A waveguide of width 2 with two bulges

x | 0 | 2 | 6 | 12 | 16 | 18 | 20 | 22 | 24
ceiling | 2 | 4 | 6 | 1 | 2 | 2 | 2 | 0 | −3
floor | 0 | 1 | 2 | 0 | 1 | −1 | −1 | −3 | −5

Two hard walls run straight between these heights, and level beyond them. Bound the eigenvalues λₙ of −∇² below the continuum.

Bounds are rounded outwards (lower ones down, upper ones up), and all levels with the potential V are rounded down. Gaps and percentages come from the printed numbers.

The continuum's edge is π²/4 = 2.467401. A cross-section of width w costs at least V = π²/w², so the lowest level of −f″ + Vf is a lower bound. Trial states f(x) times the local transverse ground state instead see W = V + (π²(a² + ab + b²)/3 + (a − b)²/4)/w², where a and b are the floor's and ceiling's slopes. So every level of −f″ + Wf is an upper bound (Born–Huang).

x | w | a, b | Ww²
0 to 2 | 2 to 3 | 1/2, 1 | 19π²/12 + 1/16 = 15.69
2 to 6 | 3 to 4 | 1/4, 1/2 | 55π²/48 + 1/64 = 11.32
6 to 12 | 4 to 1 | −1/3, −5/6 | 49π²/36 + 1/16 = 13.50
12 to 16 | 1 | 1/4, 1/4 | 17π²/16 = 10.49
16 to 18 | 1 to 3 | −1, 0 | 4π²/3 + 1/4 = 13.41
18 to 20 | 3 | 0, 0 | π² = 9.870
20 to 22 | 3 | −1, −1 | 2π² = 19.74
22 to 24 | 3 to 2 | −1, −3/2 | 31π²/12 + 1/16 = 25.56

At the energy edge − κ², the solution that decays on the left starts with f′/f = κ. By Sturm, a level lies lower exactly if f has a node or ends with f′/f < −κ. In unit steps, integrate with each step's least V at κ = 1.3, and with its largest W at κ = 1.1. The integration carries unrounded values.

to x | w there | least V | f′/f | largest W | f′/f
1 | 5/2 | 1.579 | 0.952 | 3.922 | 1.608
2 | 3 | 1.097 | 0.667 | 2.510 | 1.163
3 | 13/4 | 0.934 | 0.499 | 1.258 | 0.538
4 | 7/2 | 0.806 | 0.353 | 1.072 | 0.216
5 | 15/4 | 0.702 | 0.202 | 0.924 | −0.128
6 | 4 | 0.617 | 0.027 | 0.805 | −0.782
7 | 7/2 | 0.617 | −0.139 | 1.102 | −5.4
8 | 3 | 0.806 | −0.129 | 1.500 | node
9 | 5/2 | 1.097 | 0.181 | 2.159 | –
10 | 2 | 1.579 | 0.717 | 3.374 | –
11 | 3/2 | 2.467 | 1.245 | 5.998 | –
12 | 1 | 4.386 | 1.882 | 13.496 | –
13 | 1 | 9.870 | 3.012 | 10.486 | –
14 | 1 | 9.870 | 3.015 | 10.486 | –
15 | 1 | 9.870 | 3.015 | 10.486 | –
16 | 1 | 9.870 | 3.015 | 10.486 | –
17 | 2 | 2.467 | 1.379 | 13.409 | –
18 | 3 | 1.097 | 0.742 | 3.352 | –
19 | 3 | 1.097 | 0.617 | 1.097 | –
20 | 3 | 1.097 | 0.581 | 1.097 | –
21 | 3 | 1.097 | 0.570 | 2.193 | –
22 | 3 | 1.097 | 0.567 | 2.193 | –
23 | 5/2 | 1.097 | 0.566 | 4.089 | –
24 | 2 | 1.579 | 0.830 | 6.390 | –

The first ends above −1.3 with no node, so no level is below 0.7774. The second has a node, so λ₁ ≤ 1.258. These and finer steps give these levels, where with V only the first is a bound:

step | levels with V | with W
1 | 0.8318, 1.245, 1.247, 1.679, 1.695, 2.191, 2.303 | 1.168, 1.805, 1.810
1/4 | 0.8797, 1.279, 1.329, 1.789, 1.815, 2.333, 2.4427 | 1.090, 1.678, 1.713, 2.316
1/32 | 0.8958, 1.290, 1.356, 1.826, 1.854, 2.3773, 2.467208 | 1.071, 1.645, 1.692, 2.266

Cutting off a lead 1.5 widths down with a Robin wall of coefficient κ leaves a tail that costs at least its threshold minus κ². So λₙ is at least the smaller of that and the cut region's n-th level, which finite elements bound by Lehmann–Goerisch. The same functions, with tails that decay at the rate κ, give upper bounds. Binding is the edge minus the upper bound.

n | κ | lower | upper | binding/edge | gap/binding
1 | 1.203 | 1.01770 | 1.01771 | 58.8% | 0.00069%
2 | 0.9448 | 1.57454 | 1.57455 | 36.2% | 0.0011%
3 | 0.9196 | 1.62145 | 1.62146 | 34.3% | 0.0012%
4 | 0.5918 | 2.11706 | 2.11707 | 14.2% | 0.0029%

Neumann cuts at x = 0 and 24 leave level 5 at or above 2.603, so exactly four levels lie below the edge. Of the binding energies of the first four, in steps of 1/32, V gives 108%, 132%, 131% and 183%, and W gives 96%, 92%, 92% and 57%. The stepped V also has three spurious levels.